What an optimal P, Q and G certificate looks like

Example 1: methylhydrazine, in 6-31+G

Methylhydrazine (CH₆N₂, SMILES CNN, with its heavy atoms numbered from the left). Its nuclei are fixed at these points, in Å:
C −0.011 0.244 −1.171
N2 0.14 −0.566 0.025
N3 −0.035 0.141 1.24
H4 0.783 0.992 −1.189
H5 −0.981 0.764 −1.228
H6 0.096 −0.399 −2.042
H7 −0.537 −1.325 0.023
H8 −0.832 0.785 1.199
H9 0.803 0.695 1.404
We keep 20 electrons in 48 localized RHF/6-31+G orbitals, and freeze 6 core electrons. Filled in Hartree–Fock: 1 = σ(C–N2), 2 = σ(C–H4), 3 = σ(C–H5), 4 = σ(C–H6), 5 = sp(N2), 6 = σ(N2–N3), 7 = σ(N2–H7), 8 = sp(N3), 9 = σ(N3–H8), 10 = σ(N3–H9). Empty: 11 = σ*(C–N2), 12 = σ*(C–H4), 13 = σ*(C–H5), 14 = σ*(C–H6), 15 = σ*(N2–N3), 16 = σ*(N2–H7), 17 = σ*(N3–H8), 18 = σ*(N3–H9). Outer (empty, and beyond the valence shells): 19–26 = s, s′, px, py, pz, px′, py′, pz′ on C; 27–34 = s, s′, px, py, pz, px′, py′, pz′ on N2; 35–42 = s, s′, px, py, pz, px′, py′, pz′ on N3; 43 = s on H4; 44 = s on H5; 45 = s on H6; 46 = s on H7; 47 = s on H8; 48 = s on H9.

H is the Hamiltonian in these orbitals, defined by its integrals rounded to doubles, and E₀ is its lowest singlet energy, in this finite basis and not the continuum. Energies are in millihartree, measured from the Hartree–Fock energy, rounded to −150.13619 hartree. Hartree–Fock means the solution that our iterations reach, which need not be the lowest. Bounds are proved, rounding errors included, and other numbers are only computed. The bounds are rounded outwards, and the windows between them come from the printed numbers. A solve can stop short of its optimum, usually by under 0.1 millihartree, so two solves of the same program can differ slightly.

A lower bound L comes from a semidefinite program that writes H − L as a sum of squares, plus terms that vanish at this electron number and spin. The P, Q and G conditions supply the squares O†O in which O is a sum of terms a_p a_q (P), of terms a†_p a†_q (Q), or of terms a†_p a_q and a constant (G).

An upper bound comes from a trial state, for which we try two or more choices of orbitals and starting point, suggested by a rough solve of a larger program that also has squares of cubic operators, and keep the most promising. Apart from the bound, we compute the state's second-order perturbation correction, from a random sample of its terms if there are too many to sum.

A selected-CI trial state of about 1 million determinants in localized orbitals gives E₀ ≤ −349.9, and second-order perturbation theory would lower its energy by 14.1. P, Q and G give E₀ ≥ −476.2, so the window between the bounds is 126.3 wide.

Each condition splits into blocks by the spin of O. Singlet P has the terms b(p,q) = (a_p↑ a_q↓ + a_q↑ a_p↓)/√2 and b(p,p) = a_p↑ a_p↓, and singlet Q has their adjoints. Singlet G has e(p,q) = (a†_p↑ a_q↑ + a†_p↓ a_q↓)/√2. For a triplet block we show one spin component, which carries the weight of all three. Every term of G has its Hartree–Fock mean subtracted. A block's weight is the sum of its squared coefficients, its rank counts its orthogonal squares that weigh over 1 millihartree, and its slack is the mean of its squares in the trial state. The slacks add up to the window, apart from rounding. A spin multiplet of squares counts once in the rank, and in full in the weight.
block | rank | weight | slack
singlet P | 724 | 42000 | 11.61
triplet P | 601 | 82000 | 11.54
singlet Q | 27 | 2400 | 7.92
triplet Q | 4 | 470 | 1.37
singlet G | 395 | 52000 | 72.78
triplet G | 236 | 27000 | 20.98

Let Z be a block's Gram matrix, so that its squares sum to Σ Z_AB A†B over its terms A and B. A term's weight is Z_AA. Completing the square on A splits off Z_AA O†O, with O = Σ_B (Z_AB/Z_AA) B. The bound is tight only if O nearly annihilates the ground state. If Hartree–Fock dominates that state, O is built mostly of terms that annihilate Hartree–Fock, and uses the other terms X to cancel what correlation leaves. If X is nearly orthogonal to the rest of those, its best coefficient is about −Σ_B c_B ⟨X†B⟩/⟨X†X⟩, where the c_B are the coefficients of the terms that annihilate Hartree–Fock. Below, means are in the trial state, in thousandths.

Singlet P. Here are some of its heaviest terms.
term | orbitals | weight
b(47,47) | outer s(H8) | 360
b(48,48) | outer s(H9) | 350
b(46,46) | outer s(H7) | 350
b(44,44) | outer s(H5) | 340
b(45,45) | outer s(H6) | 330
b(43,43) | outer s(H4) | 320
b(45,4) | outer s(H6) and σ(C–H6) | 260
b(48,18) | outer s(H9) and σ*(N3–H9) | 250

Complete the square on b(47,47). The largest term of O that doesn't annihilate Hartree–Fock is X = b(9,9), for σ(N3–H8), with ⟨X†X⟩ = 981. The largest that do are these.
term B | orbitals | coefficient | ⟨B†B⟩ | ⟨X†B⟩
b(47,47) | outer s(H8) | 1.00 | 0.49 | −20
b(47,9) | outer s(H8) and σ(N3–H8) | −0.38 | 0.56 | 2
b(47,17) | outer s(H8) and σ*(N3–H8) | 0.35 | 0.085 | −8
b(17,17) | σ*(N3–H8) | 0.33 | 7.7 | −80
b(17,9) | σ*(N3–H8) and σ(N3–H8) | −0.21 | 7.7 | −2
These suggest −(−1.00·20 − 0.38·2 − 0.35·8 − 0.33·80 + 0.21·2)/981 = 0.050 for the coefficient of X, and the certificate has 0.071.
With only the terms that annihilate Hartree–Fock, ⟨O†O⟩ would be 3.3. With all its terms it is 0.47.

Complete the square on b(48,48). The largest term of O that doesn't annihilate Hartree–Fock is X = b(10,10), for σ(N3–H9), with ⟨X†X⟩ = 981. The largest that do are these.
term B | orbitals | coefficient | ⟨B†B⟩ | ⟨X†B⟩
b(48,48) | outer s(H9) | 1.00 | 0.45 | −20
b(48,10) | outer s(H9) and σ(N3–H9) | −0.38 | 0.48 | 2
b(48,18) | outer s(H9) and σ*(N3–H9) | 0.34 | 0.097 | −8
b(18,18) | σ*(N3–H9) | 0.33 | 7.4 | −80
b(18,10) | σ*(N3–H9) and σ(N3–H9) | −0.21 | 6.9 | −2
These suggest −(−1.00·20 − 0.38·2 − 0.34·8 − 0.33·80 + 0.21·2)/981 = 0.050 for the coefficient of X, and the certificate has 0.070.
With only the terms that annihilate Hartree–Fock, ⟨O†O⟩ would be 3.2. With all its terms it is 0.43.

Triplet P. Here are some of its heaviest terms.
term | orbitals | weight
a43↑ a2↑ | outer s(H4) and σ(C–H4) | 1200
a44↑ a3↑ | outer s(H5) and σ(C–H5) | 1200
a45↑ a4↑ | outer s(H6) and σ(C–H6) | 1200
a48↑ a10↑ | outer s(H9) and σ(N3–H9) | 1200
a47↑ a9↑ | outer s(H8) and σ(N3–H8) | 1200
a28↑ a5↑ | outer s′(N2) and sp(N2) | 590
a12↑ a2↑ | σ*(C–H4) and σ(C–H4) | 570
a14↑ a4↑ | σ*(C–H6) and σ(C–H6) | 560

Complete the square on a43↑ a2↑. Its largest terms are these.
term B | orbitals | coefficient | ⟨B†B⟩
a43↑ a2↑ | outer s(H4) and σ(C–H4) | 1.00 | 0.066
a12↑ a2↑ | σ*(C–H4) and σ(C–H4) | 0.43 | 1.4
a43↑ a5↑ | outer s(H4) and sp(N2) | −0.10 | 1.1
a43↑ a3↑ | outer s(H4) and σ(C–H5) | −0.08 | 1.1
a43↑ a4↑ | outer s(H4) and σ(C–H6) | −0.07 | 1.1
a43↑ a1↑ | outer s(H4) and σ(C–N2) | −0.07 | 1.1
a43↑ a7↑ | outer s(H4) and σ(N2–H7) | 0.06 | 1.1
With only the terms that annihilate Hartree–Fock, ⟨O†O⟩ would be 0.14. With all its terms it is 0.15.

Complete the square on a48↑ a10↑. Its largest terms are these.
term B | orbitals | coefficient | ⟨B†B⟩
a48↑ a10↑ | outer s(H9) and σ(N3–H9) | 1.00 | 0.095
a18↑ a10↑ | σ*(N3–H9) and σ(N3–H9) | 0.38 | 1.7
a48↑ a8↑ | outer s(H9) and sp(N3) | −0.12 | 0.78
a48↑ a9↑ | outer s(H9) and σ(N3–H8) | −0.12 | 0.78
a48↑ a5↑ | outer s(H9) and sp(N2) | −0.12 | 0.82
a48↑ a6↑ | outer s(H9) and σ(N2–N3) | −0.11 | 0.77
a35↑ a10↑ | outer s(N3) and σ(N3–H9) | −0.07 | 1.4
With only the terms that annihilate Hartree–Fock, ⟨O†O⟩ would be 0.18. With all its terms it is 0.18.

Singlet Q. Here are some of its heaviest terms.
term | orbitals | weight
b(7,7)† | σ(N2–H7) | 210
b(2,2)† | σ(C–H4) | 210
b(10,10)† | σ(N3–H9) | 210
b(3,3)† | σ(C–H5) | 200
b(9,9)† | σ(N3–H8) | 200
b(8,8)† | sp(N3) | 180
b(5,5)† | sp(N2) | 180
b(1,1)† | σ(C–N2) | 150

Complete the square on b(7,7)†. The largest term of O that doesn't annihilate Hartree–Fock is X = b(16,16)†, for σ*(N2–H7), with ⟨X†X⟩ = 984. The largest that do are these.
term B | orbitals | coefficient | ⟨B†B⟩ | ⟨X†B⟩
b(7,7)† | σ(N2–H7) | 1.00 | 8.0 | −79
b(5,5)† | sp(N2) | 0.23 | 5.5 | −16
b(1,1)† | σ(C–N2) | 0.19 | 6.9 | −7
b(6,6)† | σ(N2–N3) | 0.16 | 8.5 | −6
b(7,5)† | σ(N2–H7) and sp(N2) | 0.15 | 2.7 | 11
b(7,1)† | σ(N2–H7) and σ(C–N2) | 0.11 | 1.9 | 12
These suggest −(−1.00·79 − 0.23·16 − 0.19·7 − 0.16·6 + 0.15·11 + 0.11·12)/984 = 0.083 for the coefficient of X, and the certificate has 0.110.
With only the terms that annihilate Hartree–Fock, ⟨O†O⟩ would be 10.7. With all its terms it is 3.5.

Triplet Q. Here are some of its heaviest terms.
term | orbitals | weight
a†15↑ a†6↑ | σ*(N2–N3) and σ(N2–N3) | 230
a†11↑ a†1↑ | σ*(C–N2) and σ(C–N2) | 96
a†18↑ a†10↑ | σ*(N3–H9) and σ(N3–H9) | 25
a†17↑ a†9↑ | σ*(N3–H8) and σ(N3–H8) | 24
a†16↑ a†7↑ | σ*(N2–H7) and σ(N2–H7) | 23

Complete the square on a†15↑ a†6↑. Its largest terms are these.
term B | orbitals | coefficient | ⟨B†B⟩
a†15↑ a†6↑ | σ*(N2–N3) and σ(N2–N3) | 1.00 | 4.6
a†11↑ a†1↑ | σ*(C–N2) and σ(C–N2) | −0.36 | 4.4
a†18↑ a†10↑ | σ*(N3–H9) and σ(N3–H9) | −0.30 | 3.5
a†17↑ a†9↑ | σ*(N3–H8) and σ(N3–H8) | −0.30 | 3.5
a†16↑ a†7↑ | σ*(N2–H7) and σ(N2–H7) | 0.28 | 3.6
a†15↑ a†1↑ | σ*(N2–N3) and σ(C–N2) | 0.16 | 14.6
a†15↑ a†9↑ | σ*(N2–N3) and σ(N3–H8) | 0.14 | 12.9
With only the terms that annihilate Hartree–Fock, ⟨O†O⟩ would be 4.4. With all its terms it is 4.4.

Singlet G. Here are some of its heaviest terms.
term | orbitals | weight
e(7,46) | outer s(H7) → σ(N2–H7) | 720
e(6,15) | σ*(N2–N3) → σ(N2–N3) | 710
e(10,48) | outer s(H9) → σ(N3–H9) | 700
e(9,47) | outer s(H8) → σ(N3–H8) | 690
e(1,11) | σ*(C–N2) → σ(C–N2) | 660
e(2,43) | outer s(H4) → σ(C–H4) | 650
e(10,18) | σ*(N3–H9) → σ(N3–H9) | 640
e(7,16) | σ*(N2–H7) → σ(N2–H7) | 640

Complete the square on e(7,46). The largest term of O that doesn't annihilate Hartree–Fock is X = e(16,7), for σ(N2–H7) → σ*(N2–H7), with ⟨X†X⟩ = 987. The largest that do are these.
term B | orbitals | coefficient | ⟨B†B⟩ | ⟨X†B⟩
e(7,46) | outer s(H7) → σ(N2–H7) | 1.00 | 0.87 | −6
e(7,16) | σ*(N2–H7) → σ(N2–H7) | 0.26 | 12.8 | −79
e(7,7) | σ(N2–H7) | −0.20 | 21.6 | 2
e(16,16) | σ*(N2–H7) | −0.16 | 19.3 | −2
e(46,46) | outer s(H7) | −0.14 | 1.2 | 0
e(5,46) | outer s(H7) → sp(N2) | −0.10 | 0.073 | −1
e(8,46) | outer s(H7) → sp(N3) | −0.09 | 0.037 | 1
These suggest −(−1.00·6 − 0.26·79 − 0.20·2 + 0.16·2 + 0.10·1 − 0.09·1)/987 = 0.027 for the coefficient of X, and the certificate has 0.035.
With only the terms that annihilate Hartree–Fock, ⟨O†O⟩ would be 2.1. With all its terms it is 0.65.

Complete the square on e(1,11). The largest term of O that doesn't annihilate Hartree–Fock is X = e(11,1), for σ(C–N2) → σ*(C–N2), with ⟨X†X⟩ = 985. The largest that do are these.
term B | orbitals | coefficient | ⟨B†B⟩ | ⟨X†B⟩
e(1,11) | σ*(C–N2) → σ(C–N2) | 1.00 | 15.2 | −75
e(5,5) | sp(N2) | −0.29 | 19.1 | 1
e(7,7) | σ(N2–H7) | −0.27 | 21.6 | 0
e(15,15) | σ*(N2–N3) | −0.27 | 27.6 | 0
e(3,3) | σ(C–H5) | 0.27 | 22.8 | 0
e(4,4) | σ(C–H6) | 0.26 | 22.5 | 0
e(2,2) | σ(C–H4) | 0.26 | 22.6 | 0
e(14,14) | σ*(C–H6) | 0.25 | 18.0 | 0
These suggest −(−1.00·75 − 0.29·1)/985 = 0.076 for the coefficient of X, and the certificate has 0.166.
With only the terms that annihilate Hartree–Fock, ⟨O†O⟩ would be 53.4. With all its terms it is 5.5.

Triplet G. Here are some of its heaviest terms.
term | orbitals | weight
a†10↓ a48↑ | outer s(H9) → σ(N3–H9) | 790
a†7↓ a46↑ | outer s(H7) → σ(N2–H7) | 780
a†9↓ a47↑ | outer s(H8) → σ(N3–H8) | 770
a†4↓ a45↑ | outer s(H6) → σ(C–H6) | 760
a†2↓ a43↑ | outer s(H4) → σ(C–H4) | 760
a†3↓ a44↑ | outer s(H5) → σ(C–H5) | 740
a†4↓ a14↑ | σ*(C–H6) → σ(C–H6) | 270
a†10↓ a18↑ | σ*(N3–H9) → σ(N3–H9) | 260

Complete the square on a†10↓ a48↑. The largest term of O that doesn't annihilate Hartree–Fock is X = a†18↓ a10↑, for σ(N3–H9) → σ*(N3–H9), with ⟨X†X⟩ = 982. The largest that do are these.
term B | orbitals | coefficient | ⟨B†B⟩ | ⟨X†B⟩
a†10↓ a48↑ | outer s(H9) → σ(N3–H9) | 1.00 | 0.56 | 6
a†10↓ a18↑ | σ*(N3–H9) → σ(N3–H9) | 0.26 | 7.4 | 80
a†18↓ a48↑ | outer s(H9) → σ*(N3–H9) | 0.16 | 0.79 | 2
a†48↓ a48↑ | outer s(H9) | −0.14 | 0.40 | 0
a†10↓ a40↑ | outer px′(N3) → σ(N3–H9) | −0.13 | 0.060 | 6
a†10↓ a36↑ | outer s′(N3) → σ(N3–H9) | −0.12 | 0.11 | 7
a†10↓ a35↑ | outer s(N3) → σ(N3–H9) | −0.10 | 0.19 | 0
a†8↓ a48↑ | outer s(H9) → sp(N3) | −0.09 | 0.060 | −2
These suggest −(1.00·6 + 0.26·80 + 0.16·2 − 0.13·6 − 0.12·7 + 0.09·2)/982 = −0.026 for the coefficient of X, and the certificate has −0.032.
With only the terms that annihilate Hartree–Fock, ⟨O†O⟩ would be 1.4. With all its terms it is 0.19.

Complete the square on a†2↓ a43↑. The largest term of O that doesn't annihilate Hartree–Fock is X = a†12↓ a2↑, for σ(C–H4) → σ*(C–H4), with ⟨X†X⟩ = 983. The largest that do are these.
term B | orbitals | coefficient | ⟨B†B⟩ | ⟨X†B⟩
a†2↓ a43↑ | outer s(H4) → σ(C–H4) | 1.00 | 0.83 | 3
a†2↓ a12↑ | σ*(C–H4) → σ(C–H4) | 0.33 | 7.7 | 83
a†2↓ a20↑ | outer s′(C) → σ(C–H4) | −0.14 | 0.065 | 5
a†43↓ a43↑ | outer s(H4) | −0.13 | 0.48 | 0
a†2↓ a24↑ | outer px′(C) → σ(C–H4) | −0.13 | 0.027 | 3
a†12↓ a43↑ | outer s(H4) → σ*(C–H4) | 0.12 | 1.1 | 1
These suggest −(1.00·3 + 0.33·83 − 0.14·5 − 0.13·3 + 0.12·1)/983 = −0.030 for the coefficient of X, and the certificate has −0.035.
With only the terms that annihilate Hartree–Fock, ⟨O†O⟩ would be 1.9. With all its terms it is 0.17.

Example 2: carbodiimide with its C–N3 bond stretched to 1.40 Å, in 6-31G

The definitions and methods carry over from above, with every symbol now referring to this example.

Carbodiimide (CH₂N₂, SMILES N=C=N, with its heavy atoms numbered from the left), with its C–N3 bond stretched from 1.20 to 1.40 Å. Its nuclei are fixed at these points, in Å:
N1 −0.101 −0.077 1.26
C 0.081 −0.017 0.071
N3 −0.071 0.107 −1.315
H4 0.413 0.363 1.994
H5 0.305 −0.468 −2.039
We keep 16 electrons in 28 localized RHF/6-31G orbitals, and freeze 6 core electrons. Filled in Hartree–Fock: 1 = sp(N1), 2 = σ(N1–C), 3 = π(N1–C), 4 = σ(N1–H4), 5 = σ(C–N3), 6 = π(C–N3), 7 = sp(N3), 8 = σ(N3–H5). Empty: 9 = σ*(N1–C), 10 = π*(N1–C), 11 = π*(N1–C–N3), 12 = σ*(N1–H4), 13 = σ*(C–N3), 14 = σ*(N3–H5). Outer (empty, and beyond the valence shells): 15–18 = s, px, py, pz on N1; 19–22 = s, px, py, pz on C; 23–26 = s, px, py, pz on N3; 27 = s on H4; 28 = s on H5.

Energies are in millihartree, measured from the Hartree–Fock energy, rounded to −147.77232 hartree.

A selected-CI trial state of about 1 million determinants in localized orbitals gives E₀ ≤ −345.2, and second-order perturbation theory would lower its energy by 6.2. P, Q and G give E₀ ≥ −455.2, so the window between the bounds is 110.0 wide.

block | rank | weight | slack
singlet P | 203 | 15000 | 10.24
triplet P | 150 | 27000 | 8.84
singlet Q | 25 | 2100 | 8.10
triplet Q | 7 | 830 | 3.20
singlet G | 173 | 33000 | 60.60
triplet G | 100 | 14000 | 18.93

Singlet P. Here are some of its heaviest terms.
term | orbitals | weight
b(28,28) | outer s(H5) | 290
b(27,27) | outer s(H4) | 290
b(28,14) | outer s(H5) and σ*(N3–H5) | 220
b(15,15) | outer s(N1) | 200
b(18,18) | outer pz(N1) | 190
b(23,23) | outer s(N3) | 190
b(26,26) | outer pz(N3) | 190
b(24,23) | outer px(N3) and outer s(N3) | 190

Complete the square on b(28,28). The largest term of O that doesn't annihilate Hartree–Fock is X = b(8,8), for σ(N3–H5), with ⟨X†X⟩ = 979. The largest that do are these.
term B | orbitals | coefficient | ⟨B†B⟩ | ⟨X†B⟩
b(28,28) | outer s(H5) | 1.00 | 0.48 | −20
b(14,14) | σ*(N3–H5) | 0.40 | 6.3 | −74
b(28,8) | outer s(H5) and σ(N3–H5) | −0.37 | 0.52 | 4
b(28,14) | outer s(H5) and σ*(N3–H5) | 0.36 | 0.23 | −14
b(14,8) | σ*(N3–H5) and σ(N3–H5) | −0.26 | 6.5 | −8
b(28,22) | outer s(H5) and outer pz(C) | 0.11 | 0.011 | 2
b(25,8) | outer py(N3) and σ(N3–H5) | 0.10 | 4.0 | 6
These suggest −(−1.00·20 − 0.40·74 − 0.37·4 − 0.36·14 + 0.26·8 + 0.11·2 + 0.10·6)/979 = 0.054 for the coefficient of X, and the certificate has 0.079.
With only the terms that annihilate Hartree–Fock, ⟨O†O⟩ would be 3.6. With all its terms it is 0.68.

Complete the square on b(24,23). The largest term of O that doesn't annihilate Hartree–Fock is X = b(7,6), for sp(N3) and π(C–N3), with ⟨X†X⟩ = 945. The largest that do are these.
term B | orbitals | coefficient | ⟨B†B⟩ | ⟨X†B⟩
b(24,23) | outer px(N3) and outer s(N3) | 1.00 | 0.61 | −16
b(23,6) | outer s(N3) and π(C–N3) | 0.25 | 1.7 | −1
b(24,13) | outer px(N3) and σ*(C–N3) | 0.22 | 0.57 | −5
b(24,14) | outer px(N3) and σ*(N3–H5) | −0.19 | 0.83 | 3
b(14,14) | σ*(N3–H5) | 0.11 | 6.3 | 0
b(14,13) | σ*(N3–H5) and σ*(C–N3) | −0.10 | 1.5 | 3
b(22,6) | outer pz(C) and π(C–N3) | 0.10 | 0.91 | −3
b(28,6) | outer s(H5) and π(C–N3) | 0.08 | 0.92 | −1
These suggest −(−1.00·16 − 0.25·1 − 0.22·5 − 0.19·3 − 0.10·3 − 0.10·3 − 0.08·1)/945 = 0.020 for the coefficient of X, and the certificate has 0.051.
With only the terms that annihilate Hartree–Fock, ⟨O†O⟩ would be 2.5. With all its terms it is 1.4.

Triplet P. Here are some of its heaviest terms.
term | orbitals | weight
a28↑ a8↑ | outer s(H5) and σ(N3–H5) | 840
a27↑ a4↑ | outer s(H4) and σ(N1–H4) | 840
a23↑ a7↑ | outer s(N3) and sp(N3) | 690
a15↑ a1↑ | outer s(N1) and sp(N1) | 660
a25↑ a7↑ | outer py(N3) and sp(N3) | 560
a23↑ a6↑ | outer s(N3) and π(C–N3) | 550
a26↑ a7↑ | outer pz(N3) and sp(N3) | 520
a24↑ a6↑ | outer px(N3) and π(C–N3) | 510

Complete the square on a28↑ a8↑. Its largest terms are these.
term B | orbitals | coefficient | ⟨B†B⟩
a28↑ a8↑ | outer s(H5) and σ(N3–H5) | 1.00 | 0.11
a14↑ a8↑ | σ*(N3–H5) and σ(N3–H5) | 0.48 | 2.0
a28↑ a5↑ | outer s(H5) and σ(C–N3) | −0.17 | 0.90
a23↑ a8↑ | outer s(N3) and σ(N3–H5) | −0.14 | 1.9
a28↑ a3↑ | outer s(H5) and π(N1–C) | −0.12 | 0.96
With only the terms that annihilate Hartree–Fock, ⟨O†O⟩ would be 0.35. With all its terms it is 0.35.

Complete the square on a27↑ a4↑. Its largest terms are these.
term B | orbitals | coefficient | ⟨B†B⟩
a27↑ a4↑ | outer s(H4) and σ(N1–H4) | 1.00 | 0.098
a12↑ a4↑ | σ*(N1–H4) and σ(N1–H4) | 0.49 | 2.8
a27↑ a6↑ | outer s(H4) and π(C–N3) | −0.20 | 0.86
a27↑ a2↑ | outer s(H4) and σ(N1–C) | −0.11 | 0.86
a11↑ a4↑ | π*(N1–C–N3) and σ(N1–H4) | 0.10 | 45.6
With only the terms that annihilate Hartree–Fock, ⟨O†O⟩ would be 0.35. With all its terms it is 0.36.

Singlet Q. Here are some of its heaviest terms.
term | orbitals | weight
b(4,4)† | σ(N1–H4) | 200
b(8,8)† | σ(N3–H5) | 190
b(2,2)† | σ(N1–C) | 190
b(7,7)† | sp(N3) | 190
b(1,1)† | sp(N1) | 170
b(5,5)† | σ(C–N3) | 130
b(3,2)† | π(N1–C) and σ(N1–C) | 86
b(3,3)† | π(N1–C) | 74

Complete the square on b(4,4)†. The largest term of O that doesn't annihilate Hartree–Fock is X = b(12,12)†, for σ*(N1–H4), with ⟨X†X⟩ = 983. The largest that do are these.
term B | orbitals | coefficient | ⟨B†B⟩ | ⟨X†B⟩
b(4,4)† | σ(N1–H4) | 1.00 | 7.1 | −72
b(4,1)† | σ(N1–H4) and sp(N1) | 0.33 | 2.5 | −5
b(1,1)† | sp(N1) | 0.28 | 8.7 | −12
b(2,2)† | σ(N1–C) | 0.23 | 3.0 | −5
b(3,3)† | π(N1–C) | 0.20 | 15.7 | −8
b(6,4)† | π(C–N3) and σ(N1–H4) | −0.12 | 0.97 | 13
These suggest −(−1.00·72 − 0.33·5 − 0.28·12 − 0.23·5 − 0.20·8 − 0.12·13)/983 = 0.083 for the coefficient of X, and the certificate has 0.111.
With only the terms that annihilate Hartree–Fock, ⟨O†O⟩ would be 12.4. With all its terms it is 3.9.

Triplet Q. Here are some of its heaviest terms.
term | orbitals | weight
a†13↑ a†5↑ | σ*(C–N3) and σ(C–N3) | 190
a†9↑ a†2↑ | σ*(N1–C) and σ(N1–C) | 110
a†10↑ a†3↑ | π*(N1–C) and π(N1–C) | 86
a†11↑ a†2↑ | π*(N1–C–N3) and σ(N1–C) | 44
a†12↑ a†4↑ | σ*(N1–H4) and σ(N1–H4) | 39
a†10↑ a†5↑ | π*(N1–C) and σ(C–N3) | 36
a†11↑ a†1↑ | π*(N1–C–N3) and sp(N1) | 32
a†14↑ a†8↑ | σ*(N3–H5) and σ(N3–H5) | 30

Complete the square on a†13↑ a†5↑. The largest term of O that doesn't annihilate Hartree–Fock is X = a†13↑ a†9↑, for σ*(C–N3) and σ*(N1–C), with ⟨X†X⟩ = 969. The largest that do are these.
term B | orbitals | coefficient | ⟨B†B⟩ | ⟨X†B⟩
a†13↑ a†5↑ | σ*(C–N3) and σ(C–N3) | 1.00 | 5.7 | 2
a†10↑ a†3↑ | π*(N1–C) and π(N1–C) | −0.35 | 7.8 | 0
a†11↑ a†6↑ | π*(N1–C–N3) and π(C–N3) | −0.32 | 10.4 | 0
a†14↑ a†8↑ | σ*(N3–H5) and σ(N3–H5) | −0.27 | 5.1 | 0
a†10↑ a†7↑ | π*(N1–C) and sp(N3) | 0.24 | 10.0 | 0
a†9↑ a†5↑ | σ*(N1–C) and σ(C–N3) | −0.21 | 18.7 | −22
a†11↑ a†1↑ | π*(N1–C–N3) and sp(N1) | 0.21 | 9.1 | 0
These suggest −(1.00·2 + 0.21·22)/969 = −0.007 for the coefficient of X, and the certificate has −0.011.
With only the terms that annihilate Hartree–Fock, ⟨O†O⟩ would be 6.0. With all its terms it is 5.9.

Singlet G. Here are some of its heaviest terms.
term | orbitals | weight
e(2,9) | σ*(N1–C) → σ(N1–C) | 800
e(5,13) | σ*(C–N3) → σ(C–N3) | 660
e(4,12) | σ*(N1–H4) → σ(N1–H4) | 590
e(8,14) | σ*(N3–H5) → σ(N3–H5) | 590
e(8,28) | outer s(H5) → σ(N3–H5) | 560
e(4,27) | outer s(H4) → σ(N1–H4) | 550
e(8,8) | σ(N3–H5) | 470
e(4,4) | σ(N1–H4) | 440

Complete the square on e(2,9). The largest term of O that doesn't annihilate Hartree–Fock is X = e(10,3), for π(N1–C) → π*(N1–C), with ⟨X†X⟩ = 960. The largest that do are these.
term B | orbitals | coefficient | ⟨B†B⟩ | ⟨X†B⟩
e(2,9) | σ*(N1–C) → σ(N1–C) | 1.00 | 11.3 | −63
e(3,10) | π*(N1–C) → π(N1–C) | 0.32 | 33.2 | −106
e(2,19) | outer s(C) → σ(N1–C) | 0.26 | 0.87 | −4
e(1,11) | π*(N1–C–N3) → sp(N1) | −0.22 | 21.6 | 86
e(4,4) | σ(N1–H4) | 0.22 | 21.0 | 0
e(12,12) | σ*(N1–H4) | 0.20 | 17.3 | 0
e(2,18) | outer pz(N1) → σ(N1–C) | 0.20 | 0.82 | −1
These suggest −(−1.00·63 − 0.32·106 − 0.26·4 − 0.22·86 − 0.20·1)/960 = 0.122 for the coefficient of X, and the certificate has 0.168.
With only the terms that annihilate Hartree–Fock, ⟨O†O⟩ would be 61.4. With all its terms it is 3.7.

Complete the square on e(8,28). The largest term of O that doesn't annihilate Hartree–Fock is X = e(14,8), for σ(N3–H5) → σ*(N3–H5), with ⟨X†X⟩ = 986. The largest that do are these.
term B | orbitals | coefficient | ⟨B†B⟩ | ⟨X†B⟩
e(8,28) | outer s(H5) → σ(N3–H5) | 1.00 | 1.1 | −10
e(8,14) | σ*(N3–H5) → σ(N3–H5) | 0.33 | 11.2 | −74
e(8,8) | σ(N3–H5) | −0.24 | 21.4 | 5
e(14,14) | σ*(N3–H5) | −0.20 | 17.1 | −5
e(14,28) | outer s(H5) → σ*(N3–H5) | −0.14 | 1.1 | 2
e(5,28) | outer s(H5) → σ(C–N3) | −0.14 | 0.13 | −1
These suggest −(−1.00·10 − 0.33·74 − 0.24·5 + 0.20·5 − 0.14·2 + 0.14·1)/986 = 0.035 for the coefficient of X, and the certificate has 0.050.
With only the terms that annihilate Hartree–Fock, ⟨O†O⟩ would be 3.7. With all its terms it is 0.90.

Triplet G. Here are some of its heaviest terms.
term | orbitals | weight
a†8↓ a28↑ | outer s(H5) → σ(N3–H5) | 600
a†4↓ a27↑ | outer s(H4) → σ(N1–H4) | 590
a†8↓ a14↑ | σ*(N3–H5) → σ(N3–H5) | 330
a†2↓ a9↑ | σ*(N1–C) → σ(N1–C) | 310
a†4↓ a12↑ | σ*(N1–H4) → σ(N1–H4) | 310
a†5↓ a13↑ | σ*(C–N3) → σ(C–N3) | 250
a†4↓ a4↑ | σ(N1–H4) | 220
a†4↓ a15↑ | outer s(N1) → σ(N1–H4) | 190

Complete the square on a†8↓ a28↑. The largest term of O that doesn't annihilate Hartree–Fock is X = a†14↓ a8↑, for σ(N3–H5) → σ*(N3–H5), with ⟨X†X⟩ = 982. The largest that do are these.
term B | orbitals | coefficient | ⟨B†B⟩ | ⟨X†B⟩
a†8↓ a28↑ | outer s(H5) → σ(N3–H5) | 1.00 | 0.68 | 10
a†8↓ a14↑ | σ*(N3–H5) → σ(N3–H5) | 0.36 | 6.6 | 74
a†8↓ a22↑ | outer pz(C) → σ(N3–H5) | 0.13 | 0.039 | −1
a†28↓ a28↑ | outer s(H5) | −0.12 | 0.52 | 0
a†8↓ a26↑ | outer pz(N3) → σ(N3–H5) | −0.12 | 0.31 | 3
a†8↓ a25↑ | outer py(N3) → σ(N3–H5) | −0.11 | 0.67 | 7
These suggest −(1.00·10 + 0.36·74 − 0.13·1 − 0.12·3 − 0.11·7)/982 = −0.036 for the coefficient of X, and the certificate has −0.045.
With only the terms that annihilate Hartree–Fock, ⟨O†O⟩ would be 2.2. With all its terms it is 0.41.

Complete the square on a†4↓ a15↑. The largest term of O that doesn't annihilate Hartree–Fock is X = a†15↓ a4↑, for σ(N1–H4) → outer s(N1), with ⟨X†X⟩ = 985. The largest that do are these.
term B | orbitals | coefficient | ⟨B†B⟩ | ⟨X†B⟩
a†4↓ a15↑ | outer s(N1) → σ(N1–H4) | 1.00 | 0.29 | 6
a†4↓ a16↑ | outer px(N1) → σ(N1–H4) | 0.44 | 0.60 | 3
a†4↓ a18↑ | outer pz(N1) → σ(N1–H4) | 0.32 | 0.33 | 2
a†4↓ a17↑ | outer py(N1) → σ(N1–H4) | 0.32 | 0.59 | 2
a†4↓ a22↑ | outer pz(C) → σ(N1–H4) | −0.27 | 0.049 | 2
a†1↓ a15↑ | outer s(N1) → sp(N1) | 0.26 | 0.70 | 2
These suggest −(1.00·6 + 0.44·3 + 0.32·2 + 0.32·2 − 0.27·2 + 0.26·2)/985 = −0.009 for the coefficient of X, and the certificate has −0.025.
With only the terms that annihilate Hartree–Fock, ⟨O†O⟩ would be 1.1. With all its terms it is 0.99.